Supersymmetric fermions on a graph of seven sites and eleven bonds

Spinless fermions may not occupy both ends of a bond, and the bonds are 1–2, 2–3, 2–4, 3–5, 3–6, 4–5, 4–6, 4–7, 5–6, 5–7, 6–7. Pᵢ projects on the states with all neighbours of i empty, and H = Σᵢ λᵢ²Pᵢ + Σ λᵢλⱼ(Pᵢc†ᵢcⱼPⱼ + h.c.), the second sum over bonds. Find the lowest eigenvalue E₀, and the particle numbers N at which it occurs, for
  (a) λ = (1, 2, 2, 1, 2, 2, 1)
  (b) λ = (1, 1, 1, 3, 1, 1, 1)
  (c) λ = (2, 1, 2, 1, 1, 1, 2)
  (d) λ = (2, 1, 1, 3, 3, 3, 3)

(a) Q = Σ λᵢcᵢPᵢ has Q² = 0 and QQ† + Q†Q = H. So H ≥ 0, and Q pairs every state of positive energy with one of the other parity. Counting configurations by N gives Witten's index 1 − 7 + 10 − 2 = 2, so E₀ = 0. With kets listing the occupied sites, created in ascending order, Q|i⟩ = λᵢ|∅⟩ and
  Q|13⟩ = −2|1⟩ + |3⟩; Q|14⟩ = −|1⟩ + |4⟩; Q|15⟩ = −2|1⟩ + |5⟩; Q|16⟩ = −2|1⟩ + |6⟩; Q|17⟩ = −|1⟩ + |7⟩; Q|25⟩ = −2|2⟩ + 2|5⟩; Q|26⟩ = −2|2⟩ + 2|6⟩; Q|27⟩ = −|2⟩ + 2|7⟩; Q|34⟩ = −|3⟩ + 2|4⟩; Q|37⟩ = −|3⟩ + 2|7⟩
  Q|134⟩ = |13⟩ − 2|14⟩ + |34⟩; Q|137⟩ = |13⟩ − 2|17⟩ + |37⟩
On N = 1 to 3, Q has the ranks 1, 6, 2, whatever the λ, as rescaling each ket by the product of its λᵢ shows. A sector has as many zero-energy states as configurations, minus the ranks of Q into it and out of it. At N = 2 the number of zero-energy states is 10 − 6 − 2 = 2, such as 2|15⟩ − 2|16⟩ − |25⟩ + |26⟩. On that state Q gives the coefficients −4 + 4 on |1⟩, 2 − 2 on |2⟩, 2 − 2 on |5⟩, −2 + 2 on |6⟩, and Q† finds no free site. All these sums vanish. So E₀ = 0, and it occurs only at N = 2.

(b) Now
  Q|13⟩ = −|1⟩ + |3⟩; Q|14⟩ = −3|1⟩ + |4⟩; Q|15⟩ = −|1⟩ + |5⟩; Q|16⟩ = −|1⟩ + |6⟩; Q|17⟩ = −|1⟩ + |7⟩; Q|25⟩ = −|2⟩ + |5⟩; Q|26⟩ = −|2⟩ + |6⟩; Q|27⟩ = −|2⟩ + |7⟩; Q|34⟩ = −3|3⟩ + |4⟩; Q|37⟩ = −|3⟩ + |7⟩
  Q|134⟩ = 3|13⟩ − |14⟩ + |34⟩; Q|137⟩ = |13⟩ − |17⟩ + |37⟩
On N = 1 to 3, Q has the ranks 1, 6, 2. At N = 2 the number of zero-energy states is 10 − 6 − 2 = 2, such as |15⟩ − |16⟩ − |25⟩ + |26⟩. On that state Q gives the coefficients −1 + 1 on |1⟩, 1 − 1 on |2⟩, 1 − 1 on |5⟩, −1 + 1 on |6⟩, and Q† finds no free site. All these sums vanish. So E₀ = 0, and it occurs only at N = 2.

(c) Now
  Q|13⟩ = −2|1⟩ + 2|3⟩; Q|14⟩ = −|1⟩ + 2|4⟩; Q|15⟩ = −|1⟩ + 2|5⟩; Q|16⟩ = −|1⟩ + 2|6⟩; Q|17⟩ = −2|1⟩ + 2|7⟩; Q|25⟩ = −|2⟩ + |5⟩; Q|26⟩ = −|2⟩ + |6⟩; Q|27⟩ = −2|2⟩ + |7⟩; Q|34⟩ = −|3⟩ + 2|4⟩; Q|37⟩ = −2|3⟩ + 2|7⟩
  Q|134⟩ = |13⟩ − 2|14⟩ + 2|34⟩; Q|137⟩ = 2|13⟩ − 2|17⟩ + 2|37⟩
On N = 1 to 3, Q has the ranks 1, 6, 2. At N = 2 the number of zero-energy states is 10 − 6 − 2 = 2, such as |15⟩ − |16⟩ − 2|25⟩ + 2|26⟩. On that state Q gives the coefficients −1 + 1 on |1⟩, 2 − 2 on |2⟩, 2 − 2 on |5⟩, −2 + 2 on |6⟩, and Q† finds no free site. All these sums vanish. So E₀ = 0, and it occurs only at N = 2.

(d) Now
  Q|13⟩ = −|1⟩ + 2|3⟩; Q|14⟩ = −3|1⟩ + 2|4⟩; Q|15⟩ = −3|1⟩ + 2|5⟩; Q|16⟩ = −3|1⟩ + 2|6⟩; Q|17⟩ = −3|1⟩ + 2|7⟩; Q|25⟩ = −3|2⟩ + |5⟩; Q|26⟩ = −3|2⟩ + |6⟩; Q|27⟩ = −3|2⟩ + |7⟩; Q|34⟩ = −3|3⟩ + |4⟩; Q|37⟩ = −3|3⟩ + |7⟩
  Q|134⟩ = 3|13⟩ − |14⟩ + 2|34⟩; Q|137⟩ = 3|13⟩ − |17⟩ + 2|37⟩
On N = 1 to 3, Q has the ranks 1, 6, 2. At N = 2 the number of zero-energy states is 10 − 6 − 2 = 2, such as |15⟩ − |16⟩ − 2|25⟩ + 2|26⟩. On that state Q gives the coefficients −3 + 3 on |1⟩, 6 − 6 on |2⟩, 2 − 2 on |5⟩, −2 + 2 on |6⟩, and Q† finds no free site. All these sums vanish. So E₀ = 0, and it occurs only at N = 2.